A lower bound worked in full for cyclopropenone (C₃H₂O) with C1–O at 1.7 Å, (4e, 4o)

The model geometry is planar C2v, with these bond lengths in Å: C1–O 1.19; C1–C2, C1–C3 1.43; C2–C3 1.35; C2–H1, C3–H2 1.07. Angle: H1–C2–C1 153°. From there C1–O is set to 1.7 Å, the pieces moving rigidly. H is the Coulomb Hamiltonian of 4 electrons in the 4 natural orbitals of a ¹A₁ CASSCF/def2-SVP solution, with 12 inner orbitals (7 a₁, 1 b₁, 4 b₂) kept full.

Orbitals (C2v labels; main atomic weights):
1 (a₁): σ(C1–O); O 2p 49%, C1 2p 28%
2 (b₁): π(C1–O); O 2p 80%, C1 2p 18%
3 (b₁): π*(C–O, C–C); C1 2p 58%, O 2p 18%, non-valence 10%
4 (a₁): σ*(C1–O); O 2p 50%, C1 2s 22%

With E_pq = Σ_σ a†_pσ a_qσ, and leaving out the constant energy of the nuclei and inner orbitals, H = Σ h_pq E_pq + ½ Σ (pq|rs)(E_pq E_rs − δ_qr E_ps). The integrals below, rounded to whole millihartrees (mEh), define this finite model, whose lower bounds say nothing about the continuum. Those not related to them by permutation symmetry are zero.
h₁₁ = −2070, h₂₂ = −1946, h₃₃ = −1408, h₄₄ = −1759, h₁₄ = −249, h₂₃ = 332
(11|11) = 571, (22|22) = 596, (33|33) = 458, (44|44) = 662, (11|22) = 497, (11|33) = 458, (11|44) = 592, (22|33) = 453, (22|44) = 557, (33|44) = 490
(12|12) = 28, (13|13) = 34, (14|14) = 199, (23|23) = 156, (24|24) = 27, (34|34) = 37
(11|14) = 21, (11|23) = −59, (12|13) = 10, (12|24) = 7, (12|34) = −27, (13|24) = −19, (13|34) = −21, (14|22) = 127, (14|23) = −144, (14|33) = −4, (14|44) = 82, (22|23) = −170, (23|33) = −39, (23|44) = −109, (24|34) = −2

Enclose its lowest singlet energy E by a trial state and a certificate short enough to check.

Energy bounds are rounded outwards (lower ones down, upper ones up), and floors on eigenvalues and the certificate's constant are rounded down. Gaps come from the printed energies.

The determinant Φ with occupations |2200⟩ has E₀ = 2h₁₁ + 2h₂₂ + (11|11) + (22|22) + 4(11|22) − 2(12|12) = −4933. These orthogonal functions have its spin:
E₃₂E₄₁Φ, with squared norm 4 and coupling to Φ −2(13|24) + 4(14|23) = −538
E₄₁²Φ/2, with coupling to Φ (14|14) = 199, lies −2h₁₁ + 2h₄₄ − (11|11) + (44|44) − 4(11|22) + 4(22|44) + 2(12|12) − 2(24|24) = 955 above it
E₃₂²Φ/2, with coupling to Φ (23|23) = 156
E₃₁²E₄₂²Φ/4, with coupling to Φ 0
On Φ and these, H − E₀ has the lower triangle [0; −538, 4356; 199, −522, 955; 156, −522, 0, 770; 0, −538, 156, 199, 1605]. The coefficients 1, 0.09, −0.15, −0.14, 0.06 give E ≤ −4933 − 107.2921/1.0781 ≤ −5032.51. Full CI, which is numerically exact, gives E ≤ −5041.424, so the correlation energy E₀ − E is 108.424 mEh.

On 4 electrons, H is a sum over pairs of K = (h + h′)/3 + v, where h and h′ act on the pair's two electrons and v is their repulsion. A singlet has on average 3 singlet and 3 triplet pairs. Each costs at least K's lowest eigenvalue for its spin (the D condition). The normalized pair 11 has 2×(−2070)/3 + 571 = −809.0, and 12 has (−2070 − 1946)/3 + 497 ± 28. Here are K's blocks, as rounded lower triangles, each with a floor on its eigenvalues that was proved by exact elimination.
Singlet 11, 14, 22, 23, 33, 44: [−809.0; −87.7, −485.3; 28.0, 9.9, −701.3; 14.1, −46.0, −83.9, −509.0; 34.0, −29.7, 156.0, 101.4, −480.7; 199.0, −1.4, 27.0, −2.8, 37.0, −510.7] ≥ −924.0
Singlet 12, 13, 24, 34: [−813.7; 61.7, −667.3; 51.0, −171.0, −651.0; −163.0, −108.0, −0.3, −528.7] ≥ −915.0
Triplet 12, 13, 24, 34: [−869.7; 41.7, −735.3; −37.0, 117.0, −705.0; 125.0, 66.0, 3.7, −602.7] ≥ −933.8
Triplet 14, 23: [−883.3; −8.0, −821.0] ≥ −884.4
So E ≥ −3×924.0 − 3×933.8 = −5573.4, a gap of 491% of the correlation energy.

Holes give the Q condition. The full shell has the Fock elements F₁₁ = −2070 + 571 + 2×497 − 28 + 2×458 − 34 + 2×592 − 199 = 1334, F₂₂ = −1946 + 596 + 2×497 − 28 + 2×453 − 156 + 2×557 − 27 = 1453, F₃₃ = −1408 + 458 + 2×458 − 34 + 2×453 − 156 + 2×490 − 37 = 1625, F₄₄ = −1759 + 662 + 2×592 − 199 + 2×557 − 27 + 2×490 − 37 = 1918, F₁₄ = 114 and F₂₃ = −221, and the energy tr(h + F) = −853. Its 4 holes have −F for h and the same repulsion, and form 3 singlet and 3 triplet pairs.
Singlet 11, 14, 22, 23, 33, 44: [−318.3; −24.0, −293.0; 28.0, 9.9, −372.7; 14.1, −46.0, −136.2, −417.0; 34.0, −29.7, 156.0, 49.0, −625.3; 199.0, 62.2, 27.0, −2.8, 37.0, −616.7] ≥ −746.9
Singlet 12, 13, 24, 34: [−404.0; 24.7, −494.3; 96.0, −171.0, −539.7; −163.0, −63.0, −37.3, −654.0] ≥ −752.9
Triplet 12, 13, 24, 34: [−460.0; 4.7, −562.3; −82.0, 117.0, −593.7; 125.0, 21.0, −33.3, −728.0] ≥ −779.9
Triplet 14, 23: [−691.0; −8.0, −729.0] ≥ −730.7
So E ≥ −853 − 3×752.9 − 3×779.9 = −5451.4, a gap of 378%.

Subtracting squares first does better. Let γ_pq = ⟨E_pq⟩ and Γ_pq,rs = Σ_στ ⟨a†_pσ a†_qτ a_sτ a_rσ⟩ = Γ_qp,sr = Γ_rs,pq in a real state, so that ⟨H⟩ = Σ h_pq γ_pq + ½ Σ (pr|qs) Γ_pq,rs. ‖B‖² is ⟨B†B⟩ summed over any spin components, P†_pq = a†_p↑a†_q↓ + a†_q↑a†_p↓ (one term if p = q), T†_pq creates a normalized triplet pair, and σ_pq = a†_p σ a_q with Pauli's matrices.
s₁ = ‖E₁₄ − 0.64E₂₃ − 0.36E₃₂ + 0.3E₄₁‖² = 0.09γ₁₁ + 0.1296γ₂₂ + 0.4096γ₃₃ + γ₄₄ + 1.09Γ₁₄,₄₁ + 0.5392Γ₂₃,₃₂ + 0.6Γ₁₁,₄₄ − 1.104Γ₁₂,₄₃ − 1.496Γ₁₃,₄₂ + 0.4608Γ₂₂,₃₃
s₂ = ‖E₁₄ + 0.63E₂₂ − 0.6E₁₁ + 0.23E₄₁‖² = 0.4129γ₁₁ + 0.3969γ₂₂ + γ₄₄ − 1.2γ₁₄ + 0.36Γ₁₁,₁₁ − 0.756Γ₁₂,₁₂ + 1.0529Γ₁₄,₄₁ + 0.3969Γ₂₂,₂₂ − 1.476Γ₁₁,₁₄ + 0.46Γ₁₁,₄₄ + 1.5498Γ₁₂,₄₂
s₃ = ‖P†₁₃ + 0.74P†₁₂ − 0.2P†₃₄‖² = 3.1752 − 1.5476γ₁₁ − 0.5476γ₂₂ − 1.04γ₃₃ − 0.04γ₄₄ + 0.4γ₁₄ − 1.48γ₂₃ + 0.5476Γ₁₂,₁₂ + 0.5476Γ₁₂,₂₁ + Γ₁₃,₁₃ + Γ₁₃,₃₁ + 0.04Γ₃₄,₃₄ + 0.04Γ₃₄,₄₃ + 1.48Γ₁₂,₁₃ + 1.48Γ₁₂,₃₁ − 0.296Γ₁₂,₃₄ − 0.296Γ₁₂,₄₃ − 0.4Γ₁₃,₃₄ − 0.4Γ₁₃,₄₃
s₄ = ‖P†₁₂ + 0.65P†₂₄ − 0.17P†₃₄‖² = 2.9028 − γ₁₁ − 1.4225γ₂₂ − 0.0289γ₃₃ − 0.4514γ₄₄ − 1.3γ₁₄ + 0.221γ₂₃ + Γ₁₂,₁₂ + Γ₁₂,₂₁ + 0.4225Γ₂₄,₂₄ + 0.4225Γ₂₄,₄₂ + 0.0289Γ₃₄,₃₄ + 0.0289Γ₃₄,₄₃ + 1.3Γ₁₂,₂₄ − 0.34Γ₁₂,₃₄ + 1.3Γ₁₂,₄₂ − 0.34Γ₁₂,₄₃ − 0.221Γ₂₄,₃₄ − 0.221Γ₂₄,₄₃
s₅ = ‖P†₂₂ − 0.58P†₂₃ + 0.14P†₃₃ + 0.08P†₁₄‖² = 1.7052 − 0.0064γ₁₁ − 1.3364γ₂₂ − 0.356γ₃₃ − 0.0064γ₄₄ + 1.3224γ₂₃ + 0.0064Γ₁₄,₁₄ + 0.0064Γ₁₄,₄₁ + 0.5Γ₂₂,₂₂ + 0.3364Γ₂₃,₂₃ + 0.3364Γ₂₃,₃₂ + 0.0098Γ₃₃,₃₃ + 0.16Γ₁₄,₂₂ − 0.0928Γ₁₄,₂₃ − 0.0928Γ₁₄,₃₂ + 0.0224Γ₁₄,₃₃ − 1.16Γ₂₂,₂₃ + 0.14Γ₂₂,₃₃ − 0.1624Γ₂₃,₃₃
s₆ = ‖T†₁₄‖² = 3 − 1.5γ₁₁ − 1.5γ₄₄ + 0.5Γ₁₄,₁₄ − 0.5Γ₁₄,₄₁
s₇ = ‖σ₂₂ + 0.71σ₂₃ + 0.51σ₁₄ + 0.47σ₁₁‖² = 0.6627γ₁₁ + 3γ₂₂ + 1.5123γ₃₃ + 0.7803γ₄₄ + 1.4382γ₁₄ + 4.26γ₂₃ − 0.6627Γ₁₁,₁₁ − 0.94Γ₁₂,₁₂ − 1.88Γ₁₂,₂₁ − 0.5202Γ₁₄,₁₄ − 0.2601Γ₁₄,₄₁ − 3Γ₂₂,₂₂ − 1.0082Γ₂₃,₂₃ − 0.5041Γ₂₃,₃₂ − 1.4382Γ₁₁,₁₄ − 0.6674Γ₁₂,₁₃ − 2.04Γ₁₂,₂₄ − 1.3348Γ₁₂,₃₁ − 1.02Γ₁₂,₄₂ − 1.4484Γ₁₃,₂₄ − 0.7242Γ₁₃,₄₂ − 4.26Γ₂₂,₂₃
s₈ = ‖P†₁₁ + 0.25P†₂₂ + 0.21P†₄₄ + 0.14P†₃₃‖² = 1.1262 − γ₁₁ − 0.0625γ₂₂ − 0.0196γ₃₃ − 0.0441γ₄₄ + 0.5Γ₁₁,₁₁ + 0.03125Γ₂₂,₂₂ + 0.0098Γ₃₃,₃₃ + 0.02205Γ₄₄,₄₄ + 0.25Γ₁₁,₂₂ + 0.14Γ₁₁,₃₃ + 0.21Γ₁₁,₄₄ + 0.035Γ₂₂,₃₃ + 0.0525Γ₂₂,₄₄ + 0.0294Γ₃₃,₄₄
s₉ = ‖E₂₄ − 0.61E₁₃ − 0.32E₃₄ − 0.24E₂₁‖² = 0.0576γ₁₁ + 0.3721γ₃₃ + 1.1024γ₄₄ − 0.48γ₁₄ + 0.0576Γ₁₂,₂₁ + 0.3721Γ₁₃,₃₁ + Γ₂₄,₄₂ + 0.1024Γ₃₄,₄₃ + 0.2928Γ₁₁,₂₃ − 0.48Γ₁₂,₂₄ + 0.1536Γ₁₃,₂₄ − 1.22Γ₁₄,₃₂ + 0.3904Γ₁₄,₃₃ − 0.64Γ₂₄,₄₃
s₁₀ = ‖E₃₄ − 0.8E₂₁ − 0.64E₁₃ − 0.26E₂₄‖² = 0.64γ₁₁ + 0.4096γ₃₃ + 1.0676γ₄₄ + 0.416γ₁₄ + 0.64Γ₁₂,₂₁ + 0.4096Γ₁₃,₃₁ + 0.0676Γ₂₄,₄₂ + Γ₃₄,₄₃ + 1.024Γ₁₁,₂₃ + 0.416Γ₁₂,₂₄ − 1.6Γ₁₃,₂₄ + 0.3328Γ₁₄,₃₂ − 1.28Γ₁₄,₃₃ − 0.52Γ₂₄,₄₃

In ⟨H⟩ − 219.8s₁ − 48s₂ − 19s₃ − 42.3s₄ − 120s₅ − 153.4s₆ − 14s₇ − 81s₈ − 27s₉ − 4s₁₀, these coefficients change:
constant: −3.1752×19 − 2.9028×42.3 − 1.7052×120 − 3×153.4 − 1.1262×81 ≥ −939.17
γ₁₁: −2070 − 0.09×219.8 − 0.4129×48 + 1.5476×19 + 42.3 + 0.0064×120 + 1.5×153.4 − 0.6627×14 + 81 − 0.0576×27 − 0.64×4 ≈ −1739.42
γ₂₂: −1946 − 0.1296×219.8 − 0.3969×48 + 0.5476×19 + 1.4225×42.3 + 1.3364×120 − 3×14 + 0.0625×81 ≈ −1799.53
γ₃₃: −1408 − 0.4096×219.8 + 1.04×19 + 0.0289×42.3 + 0.356×120 − 1.5123×14 + 0.0196×81 − 0.3721×27 − 0.4096×4 ≈ −1465.6
γ₄₄: −1759 − 219.8 − 48 + 0.04×19 + 0.4514×42.3 + 0.0064×120 + 1.5×153.4 − 0.7803×14 + 0.0441×81 − 1.1024×27 − 1.0676×4 ≈ −1817.47
γ₁₄: −498 + 1.2×48 − 0.4×19 + 1.3×42.3 − 1.4382×14 + 0.48×27 − 0.416×4 ≈ −401.85
γ₂₃: 664 + 1.48×19 − 0.221×42.3 − 1.3224×120 − 4.26×14 ≈ 464.44
Γ₁₁,₁₁: 285.5 − 0.36×48 + 0.6627×14 − 0.5×81 ≈ 237
Γ₁₂,₁₂: 497 + 0.756×48 − 0.5476×19 − 42.3 + 0.94×14 ≈ 493.74
Γ₁₂,₂₁: 28 − 0.5476×19 − 42.3 + 1.88×14 − 0.0576×27 − 0.64×4 ≈ −2.5
Γ₁₃,₁₃: 458 − 19 = 439
Γ₁₃,₃₁: 34 − 19 − 0.3721×27 − 0.4096×4 ≈ 3.31
Γ₁₄,₁₄: 592 − 0.0064×120 − 0.5×153.4 + 0.5202×14 ≈ 521.81
Γ₁₄,₄₁: 199 − 1.09×219.8 − 1.0529×48 − 0.0064×120 + 0.5×153.4 + 0.2601×14 ≈ −11.55
Γ₂₂,₂₂: 298 − 0.3969×48 − 0.5×120 + 3×14 − 0.03125×81 ≈ 258.42
Γ₂₃,₂₃: 453 − 0.3364×120 + 1.0082×14 ≈ 426.75
Γ₂₃,₃₂: 156 − 0.5392×219.8 − 0.3364×120 + 0.5041×14 ≈ 4.17
Γ₂₄,₂₄: 557 − 0.4225×42.3 ≈ 539.13
Γ₂₄,₄₂: 27 − 0.4225×42.3 − 27 − 0.0676×4 ≈ −18.14
Γ₃₃,₃₃: 229 − 0.0098×120 − 0.0098×81 ≈ 227.03
Γ₃₄,₃₄: 490 − 0.04×19 − 0.0289×42.3 ≈ 488.02
Γ₃₄,₄₃: 37 − 0.04×19 − 0.0289×42.3 − 0.1024×27 − 4 ≈ 28.25
Γ₄₄,₄₄: 331 − 0.02205×81 ≈ 329.21
Γ₁₁,₁₄: 42 + 1.476×48 + 1.4382×14 ≈ 132.98
Γ₁₁,₂₂: 28 − 0.25×81 = 7.75
Γ₁₁,₂₃: 20 − 0.2928×27 − 1.024×4 ≈ 8
Γ₁₁,₃₃: 34 − 0.14×81 = 22.66
Γ₁₁,₄₄: 199 − 0.6×219.8 − 0.46×48 − 0.21×81 = 28.03
Γ₁₂,₁₃: −118 − 1.48×19 + 0.6674×14 ≈ −136.78
Γ₁₂,₂₄: 14 − 1.3×42.3 + 2.04×14 + 0.48×27 − 0.416×4 ≈ −1.13
Γ₁₂,₃₁: 20 − 1.48×19 + 1.3348×14 ≈ 10.57
Γ₁₂,₃₄: −38 + 0.296×19 + 0.34×42.3 ≈ −17.99
Γ₁₂,₄₂: 254 − 1.5498×48 − 1.3×42.3 + 1.02×14 ≈ 138.9
Γ₁₂,₄₃: −288 + 1.104×219.8 + 0.296×19 + 0.34×42.3 ≈ −25.33
Γ₁₃,₂₄: −54 + 1.4484×14 − 0.1536×27 + 1.6×4 ≈ −31.47
Γ₁₃,₃₄: −42 + 0.4×19 = −34.4
Γ₁₃,₄₂: −288 + 1.496×219.8 + 0.7242×14 ≈ 50.96
Γ₁₃,₄₃: −8 + 0.4×19 = −0.4
Γ₁₄,₂₂: 14 − 0.16×120 = −5.2
Γ₁₄,₂₃: −54 + 0.0928×120 ≈ −42.86
Γ₁₄,₃₂: −38 + 0.0928×120 + 1.22×27 − 0.3328×4 ≈ 4.74
Γ₁₄,₃₃: −42 − 0.0224×120 − 0.3904×27 + 1.28×4 ≈ −50.11
Γ₂₂,₂₃: −340 + 1.16×120 + 4.26×14 = −141.16
Γ₂₂,₃₃: 156 − 0.4608×219.8 − 0.14×120 − 0.035×81 ≈ 35.08
Γ₂₂,₄₄: 27 − 0.0525×81 ≈ 22.75
Γ₂₃,₃₃: −78 + 0.1624×120 ≈ −58.51
Γ₂₄,₃₄: −218 + 0.221×42.3 ≈ −208.65
Γ₂₄,₄₃: −4 + 0.221×42.3 + 0.64×27 + 0.52×4 ≈ 24.71
Γ₃₃,₄₄: 37 − 0.0294×81 ≈ 34.62
Sharing each, unrounded, among its equal moments gives new integrals, and a new K.
Singlet 11, 14, 22, 23, 33, 44: [−685.62; −0.68, −675.36; 7.75, −3.68, −682.85; 5.66, −19.06, 9.66, −657.46; 22.66, −35.43, 35.08, 68.10, −523.00; 28.03, 21.25, 22.75, −2.83, 34.62, −553.22] ≥ −693.12
Singlet 12, 13, 24, 34: [−688.41; 14.30, −626.02; 1.91, 9.75, −684.68; −21.66, −84.37, −14.56, −578.08] ≥ −693.16
Triplet 12, 13, 24, 34: [−683.41; 3.74, −632.65; −3.04, −41.21, −648.39; 3.67, 49.97, −39.27, −634.59] ≥ −683.83
Triplet 14, 23: [−652.27; −23.80, −665.80] ≥ −683.79
So E ≥ −939.17 − 3×693.16 − 3×683.83 = −5070.14, a gap of 26%, and with the short trial state −5070.14 ≤ E ≤ −5032.51.

What each square buys, with the weights optimized afresh each time:
square | E ≥ with those up to it | E ≥ with all but it
s₁ | −5416 | −5392
s₂ | −5332 | −5162.0
s₃ | −5268 | −5093.1
s₄ | −5251 | −5136.4
s₅ | −5218.9 | −5162.1
s₆ | −5140.6 | −5212.1
s₇ | −5110.1 | −5117.3
s₈ | −5085.3 | −5108.2
s₉ | −5072.4 | −5081.6
s₁₀ | −5068.5 | −5072.4

A semidefinite program over all squares of aa, a†a† and a†a (DQG) certifies −5047.68 (a gap of 5.8%, in 0.06 s). Adding T1 and T2′, the sums of two squares of cubic operators whose three-electron terms cancel, gives −5042.583 (a gap of 1.1%, in 0.2 s).